Diamagnetism and the Landau bound combined

(a) A particle in the plane has H = Π² + V, where Π = p − A and ħ = 2m = 1. The field curl A is B = 3r/4 + 6, and V = r⁴/2 + 3r². Enclose its lowest energy E₀ over all angular momenta.
(b) As in (a), with B = 3r/2 + 6.

Bounds are rounded outwards (lower ones down, upper ones up). Gaps and percentages come from the rounded numbers as printed.

(a) As [Π₁, Π₂] = iB, Π² − B is a square. By the diamagnetic inequality also Π² ≥ div W − W² for any radial field W, with div W = W′ + W/r. Mixing them in shares θ and 1 − θ gives H ≥ U = V + θB + (1 − θ)(div W − W²).

θ = 1 has U = r⁴/2 + 3r² + 3r/4 + 6, and so E₀ ≥ 6.

θ = 0 with W = 2r has
  U = r⁴/2 + 3r² + (4 − 4r²) = r⁴/2 − r² + 4
  U − 7/2 = r⁴/2 − r² + 1/2 = (1/2)(r² − 1)² ≥ 0
so E₀ ≥ 7/2 = 3.5.

θ = 9/10 with W = 23r/4 + 1/4 has
  U = r⁴/2 + 3r² + (9/10)(3r/4 + 6) + (1/10)(−529r²/16 − 23r/8 + 183/16 + 1/(4r)) = r⁴/2 − 49r²/160 + 31r/80 + 1047/160 + 1/(40r)
  r(U − 67/10) = r⁵/2 − 49r³/160 + 31r²/80 − 5r/32 + 1/40 = (r − 1/3)²[(r − 1/2)²(r/2 + 5/6) + 91r/160 + 1/60] + 7r²/216 + r/108 ≥ 0
so E₀ ≥ 67/10 = 6.7.

Upper bound. Take A azimuthal, of size r²/4 + 3r. Radial states see the potential 9r⁴/16 + 3r³/2 + 12r². The state ψ = e^(−a²r²/2) has ⟨rⁿ⁺²⟩/⟨rⁿ⟩ = (n + 2)/(2a²) and ⟨r⟩ = √π/(2a), and kinetic energy a². So ⟨H⟩ = a² + 9/(8a⁴) + 9√π/(8a³) + 12/a², which has a minimum near a = 1.94, and a = 2 gives E₀ ≤ 4 + 9/128 + 9√π/64 + 3 = 905/128 + 9√π/64 < 7.32.

So 6.70 ≤ E₀ ≤ 7.32, a gap of 9.6% of ⟨Π²⟩ (6.44). Numerically (uncertified) E₀ ≈ 7.303. On the same scale the lower bounds 6.00, 3.50 and 6.70 miss it by 20%, 59% and 9.4%, and the upper by 0.26%.

(b) θ = 1 has U = r⁴/2 + 3r² + 3r/2 + 6, and so E₀ ≥ 6.

θ = 0 with W = 2r has
  U = r⁴/2 + 3r² + (4 − 4r²) = r⁴/2 − r² + 4
  U − 7/2 = r⁴/2 − r² + 1/2 = (1/2)(r² − 1)² ≥ 0
so E₀ ≥ 7/2 = 3.5.

θ = 9/10 with W = 6r + 1/2 has
  U = r⁴/2 + 3r² + (9/10)(3r/2 + 6) + (1/10)(−36r² − 6r + 47/4 + 1/(2r)) = r⁴/2 − 3r²/5 + 3r/4 + 263/40 + 1/(20r)
  r(U − 55/8) = r⁵/2 − 3r³/5 + 3r²/4 − 3r/10 + 1/20 = (9/20)(r − 1/3)² + r²(r − 2/3)²(r/2 + 2/3) + r³/15 + r²/270 ≥ 0
so E₀ ≥ 55/8 = 6.875.

Upper bound. Take A azimuthal, of size r²/2 + 3r. Radial states see the potential 3r⁴/4 + 3r³ + 12r². The state ψ = e^(−a²r²/2) has ⟨rⁿ⁺²⟩/⟨rⁿ⟩ = (n + 2)/(2a²) and ⟨r⟩ = √π/(2a), and kinetic energy a². So ⟨H⟩ = a² + 3/(2a⁴) + 9√π/(4a³) + 12/a², which has a minimum near a = 1.99, and a = 2 gives E₀ ≤ 4 + 3/32 + 9√π/32 + 3 = 227/32 + 9√π/32 < 7.5923.

So 6.8750 ≤ E₀ ≤ 7.5923, a gap of 11% of ⟨Π²⟩ (6.77). Numerically (uncertified) E₀ ≈ 7.58959. On the same scale the lower bounds 6.0000, 3.5000 and 6.8750 miss it by 23%, 60% and 11%, and the upper by 0.040%.